The mixture A₂B₂C₂ in a one-dimensional trap, with Gaussian forces

Two bosons A of mass 2, two bosons B of mass 1 and two bosons C of mass 6 move in ℝ, each with p²/2m + ½mx² (ħ = ω = 1). A pair at distance r has V = exp(−r²) for AA, V = 4 exp(−r²) for AB, V = −exp(−r²) for AC, V = 2 exp(−r²) for BB, V = −2 exp(−r²) for BC and V = −2 exp(−r²) for CC. E is the ground-state energy.

Bounds, including those on the pairs' levels, are rounded outwards (lower ones down, upper ones up). The gap and its percentage come from the printed numbers.

The total mass is 4 + 2 + 12 = 18. Post's identity makes H − 1/2 a sum of pair terms ½wp² + ½kr² + V, with k = mm′/18 and w = (m + m′)²/(18mm′). Bazley's projection certifies their levels.
pair | number | k | w | √(wk) | first order | level ≥
AA | 1 | 2/9 | 2/9 | 0.2222 | 0.1111 + 0.7071 | 0.5612
AB | 4 | 1/9 | 1/4 | 0.16667 | 0.0833 + 2.5298 | 0.5209
AC | 4 | 2/3 | 8/27 | 0.4444 | 0.2222 − 0.7746 | −0.5941
BB | 1 | 1/18 | 2/9 | 0.1111 | 0.0556 + 1.1547 | 0.2960
BC | 4 | 1/3 | 49/108 | 0.38889 | 0.1944 − 1.3587 | −1.3757
CC | 1 | 2 | 2/9 | 0.66667 | 0.3333 − 1.7321 | −1.4490
So E ≥ 0.5 + 0.5612 + 4 × 0.5209 − 4 × 0.5941 + 0.2960 − 4 × 1.3757 − 1.4490 = −5.8874.

The internal kinetic energy of A₂, B₂ and C₂ can be reshared, since any normalized mix of pᵢ − P/N, pⱼ − P′/N′ and two species' relative momentum is conjugate to r, with P and P′ their total momenta. A share s from N bosons of total mass M gives like pairs w = 4s/M, and n unlike pairs √w = Σ√(s(N − 1)²/Mn) + √((M + M′)²/18MM′n). A gives 0.17 (was 2/9) to AA, 0.23 (was 1/9) to AB and 0.6 (was 2/3) to AC; B gives 0.2 (was 2/9) to AB, 0.1 (was 1/9) to BB and 0.7 (was 2/3) to BC; C gives 0.2 (was 2/9) to AC, 0.27 (was 1/9) to BC and 0.53 (was 2/3) to CC (0.86 s to optimize).
pair | w, rounded down | √(wk) | first order | level ≥
AA | 0.17 × 1 ≥ 0.17000 | 0.1944 | 0.0972 + 0.7304 | 0.5402
AB | [√(0.23 × 1/16) + √(0.2 × 1/8) + √(1/16)]² ≥ 0.27879 | 0.1760 | 0.0880 + 2.4884 | 0.5330
AC | [√(0.6 × 1/16) + √(0.2 × 1/48) + √(2/27)]² ≥ 0.28128 | 0.4330 | 0.2165 − 0.7786 | −0.6036
BB | 0.1 × 2 ≥ 0.20000 | 0.1054 | 0.0527 + 1.1750 | 0.2888
BC | [√(0.7 × 1/8) + √(0.27 × 1/48) + √(49/432)]² ≥ 0.50068 | 0.4085 | 0.2043 − 1.3406 | −1.3481
CC | 0.53 × 1/3 ≥ 0.17666 | 0.5944 | 0.2972 − 1.7560 | −1.5063
Now E ≥ 0.5 + 0.5402 + 4 × 0.5330 − 4 × 0.6036 + 0.2888 − 4 × 1.3481 − 1.5063 = −5.8521.

From above take exp(−½Σar²), with a = 0.1 for AA, −0.29 for AB, 0.85 for AC, −0.098 for BB, 0.68 for BC and 3.2 for CC. A pair has ⟨r²⟩ = (1/2)R and ⟨exp(−r²)⟩ = (1 + R)^(−1/2), where R is its resistance in a network of conductances a. Modes within A have stiffness 2 × 0.1 − 2 × 0.29 + 2 × 0.85 = 1.32, within B have stiffness −2 × 0.29 − 2 × 0.098 + 2 × 0.68 = 0.584 and within C have stiffness 2 × 0.85 + 2 × 0.68 + 2 × 3.2 = 9.46. Energies are rounded up.
pair | R | (1/4)a(1/m + 1/m′) | (1/4)kR | ⟨V⟩ | all such pairs
AA | 2/1.32 ≈ 1.515 | 0.0250 | 0.0842 | 0.6306 | 0.7398
AB | (1/2)/1.32 + (1/2)/0.584 + 1/0.3511 ≈ 4.083 | −0.1087 | 0.1135 | 1.7742 | 7.1160
AC | (1/2)/1.32 + (1/2)/9.46 + 1/1.377 ≈ 1.158 | 0.1417 | 0.1930 | −0.6807 | −1.3840
BB | 2/0.584 ≈ 3.42466 | −0.0490 | 0.0476 | 0.9509 | 0.9495
BC | (1/2)/0.584 + (1/2)/9.46 + 1/0.95929 ≈ 1.9515 | 0.1984 | 0.1627 | −1.1641 | −3.2120
CC | 2/9.46 ≈ 0.21142 | 0.2667 | 0.1058 | −1.8171 | −1.4446
With the centre of mass, E ≤ 3.2647.

So −5.8521 ≤ E ≤ 3.2647. The gap 9.1168 is 51% of the trial state's Σ|⟨V⟩| = 17.9, and resharing gained little. Gaussians of the unrounded widths overshoot the reshared levels by totals of 0.2026 for AA, 5.4871 for AB, 0.7066 for AC, 0.7243 for BB, 1.6434 for BC and 0.0039 for CC, leaving 0.3489 for the trial state's extra kinetic energy and rounding. Whether E is above the free 3 stays open.

Changing only AB gives:
V for AB | A's share to AB | Post | reshared | upper
−4 exp(−r²) | 0.663 | −21.309 | −20.795 | −18.643
2 exp(−r²) | 0.2 | −6.123 | −6.091 | −0.761
8 exp(−r²) | 0.26 | −5.663 | −5.623 | 9.169